Temple's inequality by Wick ordering in two dimensions

(a) A particle in two dimensions has H = −∇² + V with V = x⁴/5 + y⁴/10 + x²y/5 + x² + y² (ħ²/2m = 1). E₀ is its lowest energy. Enclose E₀ from the mean and variance of H in a Gaussian.
(b) As in (a), with V = x⁴/5 + y⁴/10 + x²y/2 + x² + y².
(c) As in (a), with V = x⁴/5 + y⁴/10 + x²y + x² + y².

Bounds are rounded outwards (lower ones down, upper ones up), and energy variances are rounded up. Gaps and percentages come from the rounded numbers as printed.

(a) The ground state is unchanged by every reversal of coordinates that keeps V; let E₁ be the next such level. With V₀ = x² + 121y²/100,
  V − V₀ = (1/5)(x² + y/2)² + (1/10)(y² − 13/10)² − 169/1000
V₀'s first such excited state is the one that grows as y times its Gaussian, at 1 + 11/10 + 11/5 = 43/10, so E₁ ≥ 43/10 − 169/1000 > 41/10 = ρ. If E₁ ≥ ρ, then (H − E₀)(H − ρ) ≥ 0, so a state of mean energy η < ρ and variance σ² gives Temple's bounds η − σ²/(ρ − η) ≤ E₀ ≤ η.

If a Gaussian φ² gives x the variance α, the Wick powers :x²: = x² − α, :x³: = x³ − 3αx and :x⁴: = x⁴ − 6αx² + 3α² are orthogonal, with ⟨(:xⁿ:)²⟩ = n!αⁿ. Mixed powers are their products. In them, the constant term of Hφ/φ is η and the rest gives σ².

Take φ = e^(−3x²/4 − y²/2), with variances (1/3, 1/2). Then
  Hφ/φ = x⁴/5 + y⁴/10 + x²y/5 − 5x²/4 + 5/2
    = (1/5):x⁴: + (1/10):y⁴: + (1/5):x²y: − (17/20):x²: + (3/10):y²: + (1/15):y: + 89/40
  σ² = (1/5)²(8/27) + (1/10)²(3/2) + (1/5)²(1/9) + (17/20)²(2/9) + (3/10)²(1/2) + (1/15)²(1/2) ≤ 0.24
with 67% of that from :x²:. So η = 89/40 and E₀ ≥ 89/40 − 0.24/(41/10 − 89/40) = 2097/1000 = 2.097.

Take φ = e^(−3x²/5 − 11y²/20), with variances (5/12, 5/11). Then
  Hφ/φ = x⁴/5 + y⁴/10 + x²y/5 − 11x²/25 − 21y²/100 + 23/10
    = (1/5):x⁴: + (1/10):y⁴: + (1/5):x²y: + (3/50):x²: + (69/1100):y²: + (1/12):y: + 63521/29040
  σ² = (1/5)²(625/864) + (1/10)²(15000/14641) + (1/5)²(125/792) + (3/50)²(25/72) + (69/1100)²(50/121) + (1/12)²(5/11) ≤ 0.0516
with 56% of that from :x⁴:. So η = 63521/29040 and E₀ ≥ 63521/29040 − 0.0516/(41/10 − 63521/29040) > 2.1603.

So 2.1603 ≤ E₀ ≤ 2.1874, a gap of 1.2% of the zero-point energy. Numerically (uncertified) E₀ ≈ 2.18145. On the same scale the lower bounds 2.0970 and 2.1603 miss it by 3.9% and 0.97%, and the upper bounds 2.2250 and 2.1874 by 2.0% and 0.27%.

(b) With V₀ = x² + y²,
  V − V₀ = (1/5)(x² + 5y/4)² + (1/10)(y² − 5/3)² + y²/48 − 5/18
V₀'s first such excited state is the one that grows as y times its Gaussian, at 1 + 1 + 2 = 4, so E₁ ≥ 4 − 5/18 > 37/10 = ρ.

Take φ = e^(−x²/2 − y²/2), with variances (1/2, 1/2). Then
  Hφ/φ = x⁴/5 + y⁴/10 + x²y/2 + 2
    = (1/5):x⁴: + (1/10):y⁴: + (1/2):x²y: + (3/5):x²: + (3/10):y²: + (1/4):y: + 89/40
  σ² = (1/5)²(3/2) + (1/10)²(3/2) + (1/2)²(1/4) + (3/5)²(1/2) + (3/10)²(1/2) + (1/4)²(1/2) ≤ 0.394
with 46% of that from :x²:. So η = 89/40 and E₀ ≥ 89/40 − 0.394/(37/10 − 89/40) = 23103/11800 > 1.957.

Take φ = e^(−3x²/5 − 3y²/5), with variances (5/12, 5/12). Then
  Hφ/φ = x⁴/5 + y⁴/10 + x²y/2 − 11x²/25 − 11y²/25 + 12/5
    = (1/5):x⁴: + (1/10):y⁴: + (1/2):x²y: + (3/50):x²: − (19/100):y²: + (5/24):y: + 1051/480
  σ² = (1/5)²(625/864) + (1/10)²(625/864) + (1/2)²(125/864) + (3/50)²(25/72) + (19/100)²(25/72) + (5/24)²(5/12) ≤ 0.105
with 34% of that from :x²y:. So η = 1051/480 and E₀ ≥ 1051/480 − 0.105/(37/10 − 1051/480) > 2.120.

So 2.120 ≤ E₀ ≤ 2.190, a gap of 3.2% of the zero-point energy. Numerically (uncertified) E₀ ≈ 2.1700. On the same scale the lower bounds 1.957 and 2.120 miss it by 9.8% and 2.3%, and the upper bounds 2.225 and 2.190 by 2.5% and 0.92%.

(c) With V₀ = 25x²/64 + 49y²/64,
  V − V₀ = (1/5)(x² − 5y²/12 + 5y/6 − 55/384)² + (47/720)(y² + 50y/47 − 455/1504)² + (1/6)(xy + 2x)² + (7/188)(y + 135/112)² − 115/1792
V₀'s first such excited state is the one that grows as y times its Gaussian, at 5/8 + 7/8 + 7/4 = 13/4, so E₁ ≥ 13/4 − 115/1792 > 31/10 = ρ.

Take φ = e^(−x²/2 − y²/2), with variances (1/2, 1/2). Then
  Hφ/φ = x⁴/5 + y⁴/10 + x²y + 2
    = (1/5):x⁴: + (1/10):y⁴: + :x²y: + (3/5):x²: + (3/10):y²: + (1/2):y: + 89/40
  σ² = (1/5)²(3/2) + (1/10)²(3/2) + (1/4) + (3/5)²(1/2) + (3/10)²(1/2) + (1/2)²(1/2) ≤ 0.675
with 37% of that from :x²y:. So η = 89/40 and E₀ ≥ 89/40 − 0.675/(31/10 − 89/40) = 407/280 > 1.453.

Take φ = e^(−5x²/8 − 5y²/8), with variances (2/5, 2/5). Then
  Hφ/φ = x⁴/5 + y⁴/10 + x²y − 9x²/16 − 9y²/16 + 5/2
    = (1/5):x⁴: + (1/10):y⁴: + :x²y: − (33/400):x²: − (129/400):y²: + (2/5):y: + 1097/500
  σ² = (1/5)²(384/625) + (1/10)²(384/625) + (16/125) + (33/400)²(8/25) + (129/400)²(8/25) + (2/5)²(2/5) ≤ 0.259
with 49% of that from :x²y:. So η = 1097/500 and E₀ ≥ 1097/500 − 0.259/(31/10 − 1097/500) > 1.908.

So 1.908 ≤ E₀ ≤ 2.194, a gap of 13% of the zero-point energy. Numerically (uncertified) E₀ ≈ 2.1245. On the same scale the lower bounds 1.453 and 1.908 miss it by 32% and 10%, and the upper bounds 2.225 and 2.194 by 4.7% and 3.3%.